A particle in a convex hexagon

The vertices are A(0, 0), B(7, 0), C(7, 5), D(4, 5), E(1, 4) and F(0, 2). Bound the lowest eigenvalue λ of the continuum −∇² with hard walls.

Bounds are rounded outwards (lower ones down, upper ones up), and mean energies are rounded up. Gaps and errors come from the printed bounds.

Each side has a linear function d that vanishes on it, and a point's distance from it is d/|∇d|.

side | function | length | value at (4, 5/2) | length/distance
AB | d₁ = y | 7 | 5/2 | 14/5
BC | d₂ = 7 − x | 5 | 3 | 5/3
CD | d₃ = 5 − y | 3 | 5/2 | 6/5
DE | d₄ = x + 11 − 3y | √10 | 15/2 | 4/3
EF | d₅ = 2x + 2 − y | √5 | 15/2 | 2/3
FA | d₆ = x | 2 | 4 | 1/2

The area is S = 31.5, the perimeter P = 22.398, and the last column adds up to Q = 8.1667. As d₁ + d₃ = 5, the inradius is R ≤ 5/(1 + 1) ≤ 2.500. With j = 2.4048255… the first zero of J₀, the classical inequalities for convex regions give:

name | inequality | bound
Hersch | λ ≥ (π/2R)² | 0.3947
Makai | λ ≥ (πP/4S)² | 0.3118
Faber–Krahn | λ ≥ πj²/S | 0.5767
Pólya–Szegő | λ ≤ j²Q/2S | 0.7497
Pólya | λ ≤ (πP/2S)² | 1.248

Next, |∇ψ|² = (∂yψ)² + (∂xψ)². The longest chords in these directions are 5×(0, 1) (between D and (4, 0)) and 7×(1, 0) (between F and (7, 2)). On a chord t×v, the squared derivative along v costs at least π²/t², so λ ≥ π²(1/25 + 1/49) ≥ 0.5962.

Barta's bound is the infimum of −∇²φ/φ for a positive φ. With φ = d₁ d₂ d₃^0.3 d₄^0.7 d₅^0.3 d₆^0.7 that ratio is

0.21/d₃² + 2.1/d₄² + 1.05/d₅² + 0.21/d₆² + 0.6/(d₁d₃) + 4.2/(d₁d₄) + 0.6/(d₁d₅) + 1.4/(d₂d₄) + 1.2/(d₂d₅) + 1.4/(d₂d₆) − 1.26/(d₃d₄) − 0.18/(d₃d₅) − 2.1/(d₄d₅) − 0.98/(d₄d₆) − 0.84/(d₅d₆).

Exact Bernstein coefficients on 16 triangles show it to be at least 0.507. At (3.6, 2.6), where d = (2.6, 3.4, 2.4, 6.8, 6.6, 3.6), it is 0.5085. This bound is below Faber–Krahn's.

Crouzeix–Raviart elements prove λ₂ ≥ 1.31, so Temple's bound is mean − variance/(1.31 − mean). The trial states are d₁d₂d₃d₄d₅d₆ times a polynomial. The mean energy and variance below belong to the polynomial that is best for Temple, and Rayleigh's upper bound has its own.

degree | terms | mean | variance | Temple | Rayleigh | gap/Rayleigh | time
0 | 1 | 0.9838 | 0.721 | no bound | 0.9838 | – | 5 ms
1 | 3 | 0.7822 | 0.2263 | 0.3534 | 0.7631 | 54% | 5 ms
2 | 6 | 0.7710 | 0.1717 | 0.4524 | 0.7076 | 36% | 6 ms
4 | 15 | 0.7690 | 0.16314 | 0.4674 | 0.6745 | 31% | 10 ms
6 | 28 | 0.7554 | 0.14655 | 0.4911 | 0.6653 | 26% | 20 ms
8 | 45 | 0.73542 | 0.1266 | 0.5150 | 0.6626 | 22% | 30 ms

Lehmann–Goerisch with 586 quintic finite-element functions gives 0.6607876 ≤ λ ≤ 0.6607882. Measured from the latter, Temple's error at degree 8 is about 80 times Rayleigh's. At D, with 161.6°, ψ grows as r^1.11, but these polynomials as r².